Two-orbital bosons with pair exchange on the chain of linked triangles at filling 1

Each site of the infinite chain of linked triangles (each triangle has a base AA and a tip B, and a link joins each base to the next) holds any number of bosons a and b, with n = n_a + n_b. An A site (2/3 of all) has 1 tip bond, 1 base bond and 1 link bond, and a B site has 2 tip bonds.
H = −Σ_tip K_ij − ½ Σ_base K_ij − ¼ Σ_link K_ij + Σ u_i, with K_ij = a_i†a_j + b_i†b_j + h.c. and u = (15/4)n(n − 1) − (5/4)(a†² + b†²)(a² + b²).
Bound e, the lowest energy per site at mean density ⟨n⟩ = 1.

Bounds and percentage ranges are rounded outwards (lower ends down, upper ends up). Gaps and other percentages come from the printed numbers.

Anderson's bound writes H as a sum of overlapping cluster Hamiltonians h, each at least its lowest level. A chemical potential handles the density: replacing u by v = u − n shifts e by −1. Each h conserves N = Σ n, so small N can be diagonalized (levels at or near the minimum are rounded down, to certified floors). For the tail of large N, h is bounded by a sum of one-site floors, since ±K_ij ≤ n_i + n_j, and (a†² + b†²)(a² + b²) ≤ n² gives u ≥ −(15/4)n + (5/2)n².
A tip bond, from A to B, has h = −K₁₂ + (4/7)v₁ + ½v₂. For N = 0…4 the lowest levels are 0, −1.536, −2.511, −2.136, −1.141. For whole n the floor is (10/7)n² − (26/7)n ≥ 3n − 54/7 on A and 1.25n² − 3.375n ≥ 3n − 7.875 on B, so h ≥ 3N − 873/56, which is at least −0.5893 from N = 5 on.
A base bond has h = −½K₁₂ + (2/7)(v₁ + v₂). For N = 0…4 the lowest levels are 0, −0.786, −1.2762, −1.057, −0.511. For whole n the floor is (5/7)n² − (13/7)n ≥ 2n − 36/7 on each end, so h ≥ 2N − 72/7, which is at least −0.2858 from N = 5 on.
A link bond has 1/2 times the h of a base bond.
So e ≥ 1 + 2/3 × (−2.511) + 1/3 × (−1.2762) + 1/3 × (−0.6381) ≥ −1.313.

For the star of bonds around an A site, let h be 0.55u − 0.37n at the centre, plus 0.155u − 0.01n − 0.38K for its tip neighbour, plus 0.13u − 0.02n − 0.25K for its base neighbour, plus 0.04u + 0.05n − 0.125K for its link neighbour. For N = 0…6 the lowest levels are 0, −0.695, −1.028, −1.0972, −1.0966, −0.977, −0.798, and none is below −0.435 from there to N = 9. For whole n the floor is 1.375n² − 3.1875n ≥ 0.69n − 2.5025 on the centre, 0.3875n² − 0.97125n ≥ 0.69n − 1.7725 on one tip, 0.325n² − 0.7575n ≥ 0.69n − 1.595 on one tip and 0.1n² − 0.225n ≥ 0.69n − 2.075 on one tip, so h ≥ 0.69N − 7.945, which is at least −1.045 from N = 10 on.
For the star of bonds around a B site, let h be 0.69u − 0.34n at the centre, plus the mean of 0.56u − 0.04n − 1.24K over its 2 tip neighbours. For N = 0…6 the lowest levels are 0, −1.071, −1.706, −1.7937, −1.559, −0.724, 0.411. For whole n the floor is 1.725n² − 4.1675n ≥ 1.8n − 5.035 on the centre and 0.7n² − 1.69n ≥ 1.8n − 4.18 on each of 2 tips, so h ≥ 1.8N − 13.395, which is at least −0.795 from N = 7 on.
The stars add up to H with u replaced by u − 0.36n, so e ≥ 0.36 + 2/3 × (−1.0972) + 1/3 × (−1.7937) ≥ −0.970.

Trial states bound e from above. The best Gutzwiller product of one-site states that was found has probabilities P(0), P(1), … ≈ 0.192, 0.630, 0.172, 0.006, <0.001, … with a condensate amplitude of 0.83 on A, and 0.190, 0.614, 0.188, 0.008, <0.001, … with a condensate amplitude of 0.85 on B. From its unrounded amplitudes, on-site energy 0.6544 and hopping −1.2827 give e ≤ −0.628. Products of clusters of 2 sites, holding 1/2 of the tip bonds and 1/2 of the link bonds, give −0.689. Matrix-product states of bond dimension 2, 4 and 8 give −0.754, −0.852 and −0.884.

In the table, a cluster's bonds first have equal weights within a class, each with its share of its ends. Then each u, n and bond gets its own weight. The chemical potential is optimized for every entry. Sectors up to the listed N (lower for a row's smaller clusters) are certified one by one, on symmetric states, which hold the lowest level by Perron–Frobenius. A star's rim is the bonds among its tips. An asterisk means that the tail's floor is reached, so a higher N could do better. Gaps from the reweighted bounds to −0.884 are relative to T = 1.40, the size of the hopping energy in the matrix-product state.
clusters | sites | N ≤ | states in the largest sector | e ≥ (equal) | e ≥ (reweighted) | gap | seconds
bonds | 2, 2, 2 | 18 | 1330 | −1.313 | −1.312 | 31% | 1
pairs of adjacent bonds of one class + base bonds + link bonds | 3, 2, 2 | 8 | 671 | −1.097 | −1.096 | 15% | 0.4
triangles + link bonds | 3, 2 | 8 | 671 | −1.021 | −1.020 | 9.7% | 0.4
stars | 4, 3 | 10 | 19448 | −0.976 | −0.969 | 6.1% | 3
stars with their rims | 4, 3 | 16 | 245157 | −0.966 | −0.938* | 3.9% | 210

For the stars with their rims, leaving the weights of n, of u or of the bonds unoptimized gives −0.955, −0.965 or −0.962. With all weights free, also making equivalent sites agree on every P(n) up to n = 4 gives −0.934. Thus −0.934 ≤ e ≤ −0.884, and the Gutzwiller bound is too high by 18% to 22% of T.

With the hopping scaled by s, using reweighted triangles + link bonds:
s | e ≥ | Gutzwiller e ≤
1/4 | −0.085 | 0.000
1/2 | −0.324 | −0.087
3/4 | −0.651 | −0.327
5/4 | −1.411 | −0.964
3/2 | −1.817 | −1.323
2 | −2.655 | −2.091
As e is concave in s, the true hopping energy at s = 1 is at least (−2.655 + 0.884)/1 = −1.771 and at most (−0.884 + 0.324)/0.5 = −1.12.